The order of levels in a quadratic-plus-sextic potential in three dimensions

(a) A particle in three dimensions has H = −∇² + V with V = r⁶/2 + 9r² (ħ²/2m = 1). Let E(n, ℓ) be the level with n radial nodes and angular momentum ℓ ≥ 0. Place E(1, 0) among the nodeless levels E(0, ℓ).
(b) As in (a), with V = r⁶ + 9r².
(c) As in (a), with V = 4r⁶ + 9r².

Bounds are rounded outwards (lower ones down, upper ones up). Percentages come from the rounded numbers as printed.

(a) Sector ℓ = 0. Here ∇²ψ = ψ″ + 2ψ′/r, with weight r². The harmonic potential V₀ = 100r²/9 has levels eₙ = (10/3)(4n + 3). Since
  V − V₀ + 27/16 = r⁶/2 − 19r²/9 + 27/16 = (1/2)r²(r² − 4/3)² + (4/3)(r² − 9/8)² ≥ 0
min–max gives E(1, 0) ≥ 70/3 − 27/16 = 1039/48.

Take φ = e^(−7r²/4) and the orthogonal χ = (r² − 3/7)φ. Matrix elements are taken as (g, Hh) = ∫(g′h′ + Vgh). Averaging over the normalized φ², ⟨rⁿ⁺²⟩/⟨rⁿ⟩ = (n + 3)/7, so ⟨r²⟩ = 3/7, ⟨r⁴⟩ = 15/49, ⟨r⁶⟩ = 15/49, ⟨r⁸⟩ = 135/343 and ⟨r¹⁰⟩ = 1485/2401. Then
  (φ, Hφ) = ⟨r⁶/2 + 85r²/4⟩ = 15/98 + 255/28 = 1815/196
  (φ, Hχ) = ⟨r⁸/2 − 3r⁶/14 + 85r⁴/4 − 451r²/28⟩ = 135/686 − 45/686 + 1275/196 − 1353/196 = −183/686
  (χ, Hχ) = ⟨r¹⁰/2 − 3r⁸/7 + 4183r⁶/196 − 451r⁴/14 + 2725r²/196⟩ = 1485/4802 − 405/2401 + 62745/9604 − 6765/686 + 8175/1372 = 13305/4802
  ‖χ‖² = ⟨r⁴ − 6r²/7 + 9/49⟩ = 15/49 − 18/49 + 9/49 = 6/49
The Ritz values solve (E − 1815/196)(E − 4435/196) = 11163/19208, so E(0, 0) ≤ 3125/196 − √((655/98)² + 11163/19208) < 9.22 and E(1, 0) ≤ 3125/196 + √((655/98)² + 11163/19208) < 22.68.

Sector ℓ = 1, where ψ = rf(r) times a harmonic and the weight is r⁴. The state f = e^(−ar²/2) has ⟨rⁿ⁺²⟩/⟨rⁿ⟩ = (n + 5)/(2a), and kinetic energy 5a/2. So ⟨H⟩ = 5a/2 + 315/(16a³) + 45/(2a), which has a minimum near a = 3.34, and a = 3 gives E(0, 1) ≤ 15/2 + 35/48 + 15/2 = 755/48 < 15.73.

Sector ℓ = 3, where ψ = r³f(r) times a harmonic and the weight is r⁸. Here H ≥ inf U with U = V + div W − W² and div W = W′ + 8W/r. For W = 7r/2,
  div W = 63/2 and W² = 49r²/4
  U = r⁶/2 − 13r²/4 + 63/2
  U − 225/8 = r⁶/2 − 13r²/4 + 27/8 = (r² − 3/2)²(r²/2 + 3/2) + r²/8 ≥ 0
so E(0, 3) ≥ 225/8 > 28.12.

So E(0, 1) < E(1, 0) < E(0, 3), with 21.64 ≤ E(1, 0) ≤ 22.68, a width of 7.8% of its numerical height above E(0, 0). These bounds don't place E(0, 2). Numerically (uncertified), E(1, 0) ≈ 22.614, E(0, 0) ≈ 9.213, E(0, 1) ≈ 15.597, E(0, 2) ≈ 22.224 and E(0, 3) ≈ 29.116.

(b) Sector ℓ = 0. Here ∇²ψ = ψ″ + 2ψ′/r, with weight r². The harmonic potential V₀ = 49r²/4 has levels eₙ = (7/2)(4n + 3). Since
  V − V₀ + 7/3 = r⁶ − 13r²/4 + 7/3 = r²(r² − 1)² + 2(r² − 17/16)² + 29/384 ≥ 0
min–max gives E(1, 0) ≥ 49/2 − 7/3 = 133/6.

Take φ = e^(−2r²) and the orthogonal χ = (r² − 3/8)φ. Averaging over the normalized φ², ⟨rⁿ⁺²⟩/⟨rⁿ⟩ = (n + 3)/8, so ⟨r²⟩ = 3/8, ⟨r⁴⟩ = 15/64, ⟨r⁶⟩ = 105/512, ⟨r⁸⟩ = 945/4096 and ⟨r¹⁰⟩ = 10395/32768. Then
  (φ, Hφ) = ⟨r⁶ + 25r²⟩ = 105/512 + 75/8 = 4905/512
  (φ, Hχ) = ⟨r⁸ − 3r⁶/8 + 25r⁴ − 139r²/8⟩ = 945/4096 − 315/4096 + 375/64 − 417/64 = −1029/2048
  (χ, Hχ) = ⟨r¹⁰ − 3r⁸/4 + 1609r⁶/64 − 139r⁴/4 + 865r²/64⟩ = 10395/32768 − 2835/16384 + 168945/32768 − 2085/256 + 2595/512 = 36435/16384
  ‖χ‖² = ⟨r⁴ − 3r²/4 + 9/64⟩ = 15/64 − 9/32 + 9/64 = 3/32
The Ritz values solve (E − 4905/512)(E − 12145/512) = 352947/131072, so E(0, 0) ≤ 8525/512 − √((905/128)² + 352947/131072) < 9.40 and E(1, 0) ≤ 8525/512 + √((905/128)² + 352947/131072) < 23.91.

Sector ℓ = 1, where ψ = rf(r) times a harmonic and the weight is r⁴. The state f = e^(−ar²/2) has ⟨rⁿ⁺²⟩/⟨rⁿ⟩ = (n + 5)/(2a), and kinetic energy 5a/2. So ⟨H⟩ = 5a/2 + 315/(8a³) + 45/(2a), which has a minimum near a = 3.57, and a = 4 gives E(0, 1) ≤ 10 + 315/512 + 45/8 = 8315/512 < 16.25.

Sector ℓ = 3, where ψ = r³f(r) times a harmonic and the weight is r⁸. Here H ≥ inf U with U = V + div W − W² and div W = W′ + 8W/r. For W = 4r,
  div W = 36 and W² = 16r²
  U = r⁶ − 7r² + 36
  U − 173/6 = r⁶ − 7r² + 43/6 = r²(r² − 3/2)² + 3(r² − 37/24)² + 7/192 ≥ 0
so E(0, 3) ≥ 173/6 > 28.83.

So E(0, 1) < E(1, 0) < E(0, 3), with 22.16 ≤ E(1, 0) ≤ 23.91, a width of 12% of its numerical height above E(0, 0). These bounds don't place E(0, 2). Numerically (uncertified), E(1, 0) ≈ 23.719, E(0, 0) ≈ 9.387, E(0, 1) ≈ 16.051, E(0, 2) ≈ 23.092 and E(0, 3) ≈ 30.525.

(c) Sector ℓ = 0. Here ∇²ψ = ψ″ + 2ψ′/r, with weight r². The harmonic potential V₀ = 16r² has levels eₙ = 4(4n + 3). Since
  V − V₀ + 29/8 = 4r⁶ − 7r² + 29/8 = 4r²(r² − 3/4)² + 6(r² − 37/48)² + 23/384 ≥ 0
min–max gives E(1, 0) ≥ 28 − 29/8 = 195/8.

Take φ = e^(−5r²/2) and the orthogonal χ = (r² − 3/10)φ. Averaging over the normalized φ², ⟨rⁿ⁺²⟩/⟨rⁿ⟩ = (n + 3)/10, so ⟨r²⟩ = 3/10, ⟨r⁴⟩ = 3/20, ⟨r⁶⟩ = 21/200, ⟨r⁸⟩ = 189/2000 and ⟨r¹⁰⟩ = 2079/20000. Then
  (φ, Hφ) = ⟨4r⁶ + 34r²⟩ = 21/50 + 51/5 = 531/50
  (φ, Hχ) = ⟨4r⁸ − 6r⁶/5 + 34r⁴ − 101r²/5⟩ = 189/500 − 63/500 + 51/10 − 303/50 = −177/250
  (χ, Hχ) = ⟨4r¹⁰ − 12r⁸/5 + 859r⁶/25 − 202r⁴/5 + 653r²/50⟩ = 2079/5000 − 567/2500 + 18039/5000 − 303/50 + 1959/500 = 4137/2500
  ‖χ‖² = ⟨r⁴ − 3r²/5 + 9/100⟩ = 3/20 − 9/50 + 9/100 = 3/50
The Ritz values solve (E − 531/50)(E − 1379/50) = 10443/1250, so E(0, 0) ≤ 191/10 − √((212/25)² + 10443/1250) < 10.15 and E(1, 0) ≤ 191/10 + √((212/25)² + 10443/1250) < 28.06.

Sector ℓ = 1, where ψ = rf(r) times a harmonic and the weight is r⁴. The state f = e^(−ar²/2) has ⟨rⁿ⁺²⟩/⟨rⁿ⟩ = (n + 5)/(2a), and kinetic energy 5a/2. So ⟨H⟩ = 5a/2 + 315/(2a³) + 45/(2a), which has a minimum near a = 4.35, and a = 4 gives E(0, 1) ≤ 10 + 315/128 + 45/8 = 2315/128 < 18.09.

Sector ℓ = 3, where ψ = r³f(r) times a harmonic and the weight is r⁸. Here H ≥ inf U with U = V + div W − W² and div W = W′ + 8W/r. For W = 5r,
  div W = 45 and W² = 25r²
  U = 4r⁶ − 16r² + 45
  U − 65/2 = 4r⁶ − 16r² + 25/2 = 4r²(r² − 1)² + 8(r² − 5/4)² ≥ 0
so E(0, 3) ≥ 65/2 = 32.5.

So E(0, 1) < E(1, 0) < E(0, 3), with 24.37 ≤ E(1, 0) ≤ 28.06, a width of 21% of its numerical height above E(0, 0). These bounds don't place E(0, 2). Numerically (uncertified), E(1, 0) ≈ 27.620, E(0, 0) ≈ 10.121, E(0, 1) ≈ 17.814, E(0, 2) ≈ 26.265 and E(0, 3) ≈ 35.440.